7 repelling beads joined by 10 springs

Classical beads a to g move in three dimensions. Each of the springs ab, ae, af, bc, bg, cd, ce, de, ef, eg has the energy r²/2, and each of the 21 pairs of beads adds 1/r, r being their distance. Springs can cross. Enclose the lowest energy E₀.

Bounds are rounded outwards (lower ones down, upper ones up), the best c down, and energies in other dimensions up. Gaps come from the printed bounds.

For any w > 0, 1/r ≥ m(w) − wr²/2 with m = (3/2)w^(1/3), and equality at w = 1/r³. Giving each pair a weight w leaves Σ m(w) plus a quadratic form in the positions, with the matrix Ω = L − L(w), where L is the springs' graph Laplacian and L(w) that of the weights. So Ω ⪰ 0 proves E₀ ≥ Σ m(w).

Equal weights. The degrees are 3, 3, 3, 2, 5, 2, 2, and det(λ − L) = λ(λ² − 5λ + 5)(λ² − 6λ + 7)(λ² − 9λ + 17). Its lowest nonzero root, 1.382, must cover the eigenvalue 7w of L(w), so w = 0.1974 (rounded down) and E₀ ≥ 18.34.

Paths. There are 10, 11 pairs at graph distances D = 1, 2. Try w = c/D³. By Cauchy–Schwarz a pair's r² is at most D times the sum of r² along a shortest path, so it loads each spring there by c/D², shared equally among such paths. The loads, divided by c, are
eg: 1 + (10/3)/4 = 1.8333
de ef: 1 + 3/4 = 1.75
ab ae bc ce: 1 + (7/3)/4 = 1.5833
bg: 1 + (4/3)/4 = 1.3333
af cd: 1 + 1/4 = 1.25
Loads up to 1 keep Ω ⪰ 0, so c ≈ 0.5455. The unrounded c gives m ≈ 1.2256, 0.6128 and E₀ ≥ 18.99. Testing Ω directly allows c = 0.663, for 20.27.

Free weights. E is convex in the Gram matrix of the beads, so its minimum in 6 dimensions is easy to find, and its unrounded distances give the best w, here rounded down.
pairs | D | r | w | m
ab bc | 1 | 1.238 | 0.526 | 1.210839
ae ce | 1 | 1.147 | 0.662 | 1.307306
af cd | 1 | 1.068 | 0.82 | 1.403985
bg | 1 | 1.117 | 0.716 | 1.341927
de ef | 1 | 1.249 | 0.513 | 1.200781
eg | 1 | 1.335 | 0.42 | 1.123331
ac | 2 | 1.787 | 0.175 | 0.839017
ad cf | 2 | 2.272 | 0.0852 | 0.660041
ag cg | 2 | 1.654 | 0.22 | 0.905522
bd bf | 2 | 2.163 | 0.0988 | 0.693442
be | 2 | 1.391 | 0.371 | 1.077827
df | 2 | 2.249 | 0.0878 | 0.666688
dg fg | 2 | 2.184 | 0.096 | 0.686829
Ω has the diagonal 0.512, 0.663, 0.512, 0.299, 1.859, 0.299, 0.232, and exact elimination finds only the positive pivots 0.512, 0.224, 0.02, 0.07, 0.01, 0.001. So E₀ ≥ 21.1862. Weights of 14 digits (<0.01 s) give 21.194107, and with the best of 150 descents in 3D,
21.194107 ≤ E₀ ≤ 21.194108.

Relative to the upper bound, the gap is 13% with equal weights, 10% with paths, 4.4% with the best c and under 0.0001% with free weights. The relaxed optimum spans 3 dimensions (numerically), with Σx² = 4.13, 3.26, 1.04 along its principal axes. The best energies found in 1D (26.4737) and in 2D (21.6416) obey the same bound.